Li²⁺ in a spherical cavity with a harmonic potential: local-energy bounds

In atomic units, H = −½∇² − 3/r + 0.03125r² acts in the 3D continuum region r < 4, with ψ = 0 at r = 4. Bound E, the lowest level with ℓ = 3, from both sides. Levels are counted within that sector.

Bounds, including intermediate ones, are rounded outwards (lower ones down, upper ones up). Gaps and shortfalls come from the printed numbers.

The term 0.03125r² is at least 0. Removing the wall at r = 4 lowers every level, to the Coulomb level n = 3 + 1 = 4, so E ≥ −3²/(2·4²) ≥ −0.2813. A share 0.43 of the kinetic energy holds −3/r above its level n = 4, −(9/32)/0.43. The other 0.57 sees the empty cavity, whose lowest level exceeds 1.525, so E ≥ 0.57·1.525 − (9/32)/0.43 ≥ 0.2151. The tangent 3/r ≤ (115/32)/r² + 72/115 turns the empty cavity's Bessel order 7/2 into 9/4. That function's first positive zero exceeds 5.451, so E ≥ 5.451²/32 − 72/115 ≥ 0.3024.

Put r = 4x and write the radial function as r³ f(x). On 0 < x < 1,
  Hf = [−x f″ − 8f′ − (24 − 16x³)f]/(32x).
The boundary condition is f(1) = 0. If f > 0 inside, E lies between the extremes of the local energy e = Hf/f (Barta). For e to stay finite, f needs f′(0) = −3f(0) (the cusp) and f″(1) = −8f′(1).

For f = a₀ + a₁x + a₂x² + a₃x³ that means 3a₀ + a₁ = 0, a₀ + a₁ + a₂ + a₃ = 0 and 4a₁ + 9a₂ + 15a₃ = 0, so f = 1 − 3x + 3x² − x³ = (1 − x)(1 − 2x + x²). It has a multiple zero at an end, and gives no two-sided bound.

Degree 6 allows:
  f = (1 − x)(21 − 42x + 22x² + 10x³ − 14x⁴ + 4x⁵) = 21 − 63x + 64x² − 12x³ − 24x⁴ + 18x⁵ − 4x⁶,
  f′ = −63 + 128x − 36x² − 96x³ + 90x⁴ − 24x⁵,
  f″ = 128 − 72x − 288x² + 360x³ − 120x⁴,
  32x·Hf = 360x − 1176x² + 1680x³ − 1512x⁴ + 904x⁵ − 96x⁶ − 384x⁷ + 288x⁸ − 64x⁹,
  e = (45 − 102x + 108x² − 81x³ + 32x⁴ + 20x⁵ − 28x⁶ + 8x⁷)/(84 − 168x + 88x² + 40x³ − 56x⁴ + 16x⁵).
Expand both polynomials in x^j(1 − x)^(7 − j):
j | numerator | denominator | ratio
0 | 45 | 84 | 0.536
1 | 213 | 420 | 0.507
2 | 441 | 844 | 0.523
3 | 504 | 900 | 0.560
4 | 323 | 564 | 0.573
5 | 125 | 212 | 0.590
6 | 27 | 44 | 0.614
7 | 2 | 4 | 0.500
The denominators are positive, so f has no other zero and e is a weighted mean of the ratios. Rows 7 and 6 prove 0.500 ≤ E ≤ 0.614. Subdivision sharpens that to 0.500 ≤ E ≤ 0.580, with e least at x = 1.

Degree 9 does better:
  f = (1 − x)(131 − 262x + 131x² + 52x³ − 11x⁴ − 98x⁵ + 91x⁶ − 32x⁷ + 4x⁸) = 131 − 393x + 393x² − 79x³ − 63x⁴ − 87x⁵ + 189x⁶ − 123x⁷ + 36x⁸ − 4x⁹,
  f′ = −393 + 786x − 237x² − 252x³ − 435x⁴ + 1134x⁵ − 861x⁶ + 288x⁷ − 36x⁸,
  f″ = 786 − 474x − 756x² − 1740x³ + 5670x⁴ − 5166x⁵ + 2016x⁶ − 288x⁷,
  32x·Hf = 2358x − 7062x² + 6764x³ + 444x⁴ − 6366x⁵ + 6254x⁶ − 2376x⁷ − 1680x⁸ + 3120x⁹ − 1968x¹⁰ + 576x¹¹ − 64x¹²,
  e = (1179 − 2352x + 1030x² + 1252x³ − 1931x⁴ + 1196x⁵ + 8x⁶ − 832x⁷ + 728x⁸ − 256x⁹ + 32x¹⁰)/(2096 − 4192x + 2096x² + 832x³ − 176x⁴ − 1568x⁵ + 1456x⁶ − 512x⁷ + 64x⁸).
Expand both polynomials in x^j(1 − x)^(10 − j):
j | numerator | denominator | ratio
0 | 1179 | 2096 | 0.56250
1 | 9438 | 16768 | 0.56286
2 | 32917 | 58688 | 0.56088
3 | 66300 | 118208 | 0.56088
4 | 85695 | 152368 | 0.56242
5 | 74338 | 132224 | 0.56221
6 | 44181 | 78784 | 0.56079
7 | 17952 | 32000 | 0.56100
8 | 4790 | 8512 | 0.56273
9 | 756 | 1344 | 0.56250
10 | 54 | 96 | 0.56250
Rows 6 and 1, rounded outwards, prove 0.56078 ≤ E ≤ 0.56286. Subdivision sharpens that to 0.56159 ≤ E ≤ 0.56254, with e least near x = 0.36.

The next level in the sector is Δ ≈ 1.59 higher. Polynomials fitted to flatten e about a numerical solution's energy, checked exactly, give:
degree | lower | upper | gap/Δ | seconds
5 | 0.48 | 0.64 | 0.10 | 0.007
7 | 0.5582 | 0.5651 | 0.0043 | 0.009
9 | 0.56162 | 0.56180 | 1.1e-4 | 0.01
11 | 0.5617062 | 0.5617097 | 2.2e-6 | 0.02
14 | 0.561707898 | 0.561707912 | 8.8e-9 | 0.03

At E ≈ 0.5617 the eigenfunction's series begins 1 − 3x + 3.00x² − 0.604x³ − 0.533x⁴ − 0.406x⁵, and f/131 begins 1 − 3x + 3x² − 0.603x³ − 0.481x⁴ − 0.664x⁵. The printed f of degree 9 has ⟨r⟩ ≈ 2.522, against 2.522 for the eigenfunction (both uncertified). Its bounds are 6.0e-4 Δ apart, while its mean energy is only 6.3e-9 Δ above E (from unrounded values). The comparison bounds fall short of the best upper bound by 0.53 Δ (free atom), 0.22 Δ (shared kinetic energy) and 0.16 Δ (inverse-square tangent).

Local-energy bounds on the lowest level at four values of ℓ:
ℓ | lower | upper
0 | −4.4897 | −4.4896
1 | −1.0241 | −1.0240
2 | −0.1144 | −0.1143
3 | 0.5617 | 0.5618
So E lies above the lowest levels of ℓ = 0, 1 and 2.